Bose–Hubbard model on the diamond chain at filling 1/3

Each site of the infinite diamond chain (each hub A is linked to the next through two B sites, which share a rung) holds any number of bosons, n = b†b. An A site (1/3 of all) has 4 side bonds, and a B site has 2 side bonds and 1 rung bond.
H = −Σ_side K_ij − Σ_rung K_ij + Σ u_i, with K_ij = b_i†b_j + h.c. and u = 8n(n − 1), to which B sites add 4n.
Bound e, the lowest energy per site at mean density ⟨n⟩ = 1/3.

Bounds and percentage ranges are rounded outwards (lower ends down, upper ends up). Gaps and other percentages come from the printed numbers.

Anderson's bound writes H as a sum of overlapping cluster Hamiltonians h, each at least its lowest level. A chemical potential handles the density: replacing u by v = u + 2n shifts e by 2/3. Each h conserves N = Σ n, so small N can be diagonalized (levels at or near the minimum are rounded down, to certified floors). For the tail of large N, h is bounded by a sum of one-site floors, since ±K_ij ≤ n_i + n_j.
A side bond, from A to B, has h = −K₁₂ + ¼v₁ + (1/3)v₂. On |0, 2⟩, |1, 1⟩, |2, 0⟩ it is [28/3, −√2, 0; −√2, 5/2, −√2; 0, −√2, 5]. For N = 0…2 the lowest levels are 0, −0.0001, 1.644. For whole n the floor is 2n² − 2.5n ≥ n − 1.5 on A and (8/3)n² − (5/3)n ≥ n on B, so h ≥ N − 1.5, which is at least 0.5 from N = 2 on.
A rung bond has h = −K₁₂ + (1/3)(v₁ + v₂). On |1, 1⟩, |2, 0⟩ (symmetrized) it is [4, −2; −2, 28/3]. For N = 0…2 the lowest levels are 0, 1, 3.333. For whole n the floor is (8/3)n² − (5/3)n ≥ 0 on each end, so h ≥ 0 for all N.
So e ≥ −2/3 + 4/3 × (−0.0001) + 1/3 × 0 ≥ −0.667.

For the star of bonds around an A site, let h be 0.5u − 0.58n at the centre, plus the mean of 0.76u − 1.38n − 1.88K over its 4 side neighbours. For N = 0…5 the lowest levels are 0, −1.1461, −1.1454, −0.898, −0.422, 0.375. For whole n the floor is 4n² − 6.46n ≥ 3n − 5.46 on the centre and 1.52n² − 1.575n ≥ 3n − 3.07 on each of 4 tips, so h ≥ 3N − 17.74, which is at least 0.26 from N = 6 on.
For the star of bonds around a B site, let h be 0.54u + 0.22n at the centre, plus the mean of 0.25u + 0.12n − 1.06K over its 2 side neighbours, plus 0.08u + 0.13n − 0.5K for its rung neighbour. For N = 0…3 the lowest levels are 0, −0.1966, −0.195, 0.141. For whole n the floor is 4.32n² − 3.5n ≥ 0.9n − 0.08 on the centre, n² − 1.47n ≥ 0.9n − 1.37 on each of 2 tips and 0.64n² − 0.69n ≥ 0.9n − 0.95 on one tip, so h ≥ 0.9N − 3.77, which is at least −0.17 from N = 4 on.
The stars add up to H with u replaced by u − 0.34n, so e ≥ 17/150 + 1/3 × (−1.1461) + 2/3 × (−0.1966) ≥ −0.400.

Trial states bound e from above. The best Gutzwiller product of one-site states that was found has probabilities P(0), P(1), … ≈ 0.327, 0.661, 0.012, <0.001, … with |⟨b⟩| = 0.59 on A, and 0.844, 0.155, 0.001, <0.001, … with |⟨b⟩| = 0.38 on B. From its unrounded amplitudes, on-site energy 0.499 and hopping −0.7 give e ≤ −0.201. Products of clusters of 2 sites, holding 1/4 of the side bonds and 1/2 of the rung bonds, give −0.219. Matrix-product states of bond dimension 2, 4, 8 and 12 give −0.300, −0.360, −0.360 and −0.360.

In the table, a cluster's bonds first have equal weights within a class, each with its share of its ends. Then each u, n and bond gets its own weight. The chemical potential is optimized for every entry. Sectors up to the listed N (lower for a row's smaller clusters) are certified one by one, on symmetric states, which hold the lowest level by Perron–Frobenius. A double star is a bond and every bond that touches it. A star's rim is the bonds among its tips. 'With all neighbours' adds every adjacent site, and all bonds among them. A ball of radius 2 has the sites within two steps of one, and their bonds. Gaps from the reweighted bounds to −0.360 are relative to T = 0.687, the size of the hopping energy in the matrix-product state.
clusters | sites | N ≤ | states in the largest sector | e ≥ (equal) | e ≥ (reweighted) | gap | seconds
bonds | 2, 2 | 24 | 25 | −0.667 | −0.568 | 30% | 0.2
triangles | 3 | 4 | 9 | −0.568 | −0.568 | 30% | 0.04
two triangles on one bond | 4 | 5 | 20 | −0.398 | −0.398 | 5.5% | 0.06
stars | 5, 4 | 6 | 34 | −0.435 | −0.399 | 5.7% | 0.2
stars with their rims | 5, 4 | 6 | 43 | −0.446 | −0.398 | 5.5% | 0.2
double stars | 6, 4 | 7 | 496 | −0.420 | −0.396 | 5.2% | 0.6
triangles with all neighbours | 6 | 7 | 308 | −0.422 | −0.396 | 5.2% | 0.3
bonds with all neighbours | 6, 4 | 7 | 308 | −0.415 | −0.396 | 5.2% | 0.4
balls of radius 2 | 7, 8 | 9 | 1466 | −0.405 | −0.372 | 1.7% | 0.9

Once averaged over the lattice's symmetries, a state has the same ⟨n⟩, ⟨u⟩ and ⟨K⟩ throughout each class, and reweighting exploits that. The optimum of the equally weighted balls of radius 2 has these uncertified averages:
part | averages | its best share of the class's u or K
α: 1 A site of degree 4 | ⟨n⟩ = 0.77, ⟨u⟩ = 0.09 | 0.39
β: 4 B sites of degree 3 | ⟨n⟩ = 0.15, ⟨u⟩ = 0.62 | 0.56
γ: 2 A sites of degree 2 | ⟨n⟩ = 0.81, ⟨u⟩ = 0.07 | 0.16
4 side bonds α–β | ⟨K⟩ = 0.50 | 0.37
2 rung bonds β–β | ⟨K⟩ = 0.29 | 0.57
4 side bonds β–γ | ⟨K⟩ = 0.60 | 0.19
δ: 2 B sites of degree 3 | ⟨n⟩ = 0.10, ⟨u⟩ = 0.42 | 0.31
ε: 2 A sites of degree 4 | ⟨n⟩ = 0.73, ⟨u⟩ = 0.02 | 0.45
ζ: 4 B sites of degree 2 | ⟨n⟩ = 0.08, ⟨u⟩ = 0.33 | 0.13
4 side bonds δ–ε | ⟨K⟩ = 0.43 | 0.30
1 rung bond δ–δ | ⟨K⟩ = 0.20 | 0.34
4 side bonds ε–ζ | ⟨K⟩ = 0.49 | 0.14
2 rung bonds ζ–ζ | ⟨K⟩ = 0.17 | 0.09
After reweighting, ⟨u⟩ = 0.07 on A sites, ⟨u⟩ = 0.50 on B sites, ⟨K⟩ = 0.49 on side bonds and ⟨K⟩ = 0.24 on rung bonds. Leaving the weights of n, of u or of the bonds unoptimized gives −0.380, −0.374 or −0.380. With all weights free, also making equivalent sites agree on every P(n) up to n = 4 adds nothing visible. Thus −0.372 ≤ e ≤ −0.360, and the Gutzwiller bound is too high by 23% to 25% of T.

With the hopping scaled by s, using reweighted balls of radius 2:
s | e ≥ | Gutzwiller e ≤ | its largest |⟨b⟩|
1/4 | −0.023 | 0.001 | 0
1/2 | −0.092 | 0.001 | <0.01
3/4 | −0.210 | −0.052 | 0.49
5/4 | −0.569 | −0.392 | 0.62
3/2 | −0.789 | −0.606 | 0.64
2 | −1.268 | −1.073 | 0.65
As e is concave in s, the true hopping energy at s = 1 is at least (−0.569 + 0.36)/0.25 = −0.836 and at most (−0.36 + 0.21)/0.25 = −0.6.